Seven quantum particles joined as a network of 10 bonds: bounds from springs

Seven distinguishable particles of mass 1 move in the one-dimensional continuum at zero total momentum. They are bonded along 15, 16, 25, 26, 35, 36, 45, 46, 56, 67, and H = Σpᵢ²/2mᵢ + Σ_bonds v(r), with ħ = 1. Bound the ground-state energy E for v = ln r and v = r.

Bounds are rounded outwards (lower ones down, upper ones up), and the constants in their formulas in the safe direction. Percentages come from the printed numbers.

If the kinetic energy is at least Σap², with each p conjugate to its bond, then E is at least the sum of the lowest levels e(a) of ap² + v. The naive split divides each particle's 1/2m equally among its bonds. Any springs kr²/2 on the bonds give a split that wastes nothing: if their ground state has ⟨r²⟩ = (1/2)D on a bond, then a = kD²/2 and p = Σₗ⟨rₗ·r⟩pₗ/⟨r²⟩ (optimized Hall–Post). In the tables D, a and e are rounded down in turn, and sums count each bond of a row. For k = 1 the normal modes' z = ω² solve (z − 1)(z − 2)³(z − 6)(z − 7) = 0, and are 1, 2, 2, 2, 6, 7, so Σω = ΣD ≈ 10.34.
bonds | naive a | D | a
15, 25, 35, 45 | 1/4 + 1/10 = 7/20 | 1.04064 | 0.54146
16, 26, 36, 46 | 1/4 + 1/12 = 1/3 | 1.02503 | 0.52534
56 | 1/10 + 1/12 = 11/60 | 0.80089 | 0.32071
67 | 1/12 + 1/2 = 7/12 | 1.27429 | 0.81190

For v = ln r, scaling gives e(a) ≥ −0.529838 + (ln a)/2. The best springs obey k ∝ 1/D, solved by iteration (0.06 s) and rounded.
bond | naive e | e at k = 1 | tuned k | D | a | e
15 (×4) | −1.0548 | −0.8366 | 0.74 | 1.1946 | 0.5280 | −0.8492
16 (×4) | −1.0792 | −0.8517 | 0.75 | 1.1789 | 0.5211 | −0.8558
56 | −1.3781 | −1.0985 | 1 | 0.8842 | 0.3909 | −0.9995
67 | −0.7994 | −0.6341 | 0.5 | 1.7679 | 0.7813 | −0.6533
Summing over bonds gives E ≥ −10.7135 (naive), −8.4858 (k = 1) and −8.4728 (tuned k). Parabolas α + 5.12 kr²/2 that touch v lie above it, so envelope theory gives Σα + (1/2)Σω ≤ −11.6416 + 4.4207 × √5.12, and E ≤ −1.6386. A Gaussian with variances sD has ⟨H⟩ ≤ 1.1052/s + 5 ln s − 5.4434, so E ≤ −7.9904 at s = 0.221. Write it as exp(−ρ²/4s). Any function of this hyperradius ρ sees at most −0.73680∇² + 10 ln ρ − 13.523 in 6 dimensions, the operator that reproduces those terms, so E ≤ −8.1193.
Thus −8.4728 ≤ E ≤ −8.1193. Relative to ⟨T⟩ = 5, the three splits fall short by 52%, 7.3% and 7.1%, and the envelope misses by 130%. Tuning the springs closes 4% of the gap left at k = 1.

For v = r, scaling gives e(a) ≥ 1.01879 a^(1/3). The best springs obey k ∝ 1/√D, solved by iteration (0.06 s) and rounded.
bond | naive e | e at k = 1 | tuned k | D | a | e
15 (×4) | 0.7179 | 0.83037 | 0.87 | 1.10867 | 0.53467 | 0.82688
16 (×4) | 0.7063 | 0.82204 | 0.88 | 1.09158 | 0.52428 | 0.82149
56 | 0.5787 | 0.69735 | 1 | 0.83851 | 0.35154 | 0.71902
67 | 0.8512 | 0.95042 | 0.76 | 1.45144 | 0.80053 | 0.94596
Summing over bonds gives E ≥ 7.1267 (naive), 8.25741 (k = 1) and 8.25846 (tuned k). Parabolas α + 1.78 kr²/2 that touch v lie above it, so envelope theory gives Σα + (1/2)Σω ≤ 3.2189 + 4.8211 × √1.78, and E ≤ 9.6511. A Gaussian with variances sD has ⟨H⟩ ≤ 1.2053/s + 8.3869 √s, so E ≤ 8.3024 at s = 0.436. Functions of its hyperradius see at most −0.80354∇² + 3.5690 ρ in 6 dimensions, so E ≤ 8.2886.
Thus 8.25846 ≤ E ≤ 8.2886. Relative to the best upper bound, the three splits fall short by 14%, 0.38% and 0.36%, and the envelope misses by 16%. Tuning the springs closes 3% of the gap left at k = 1.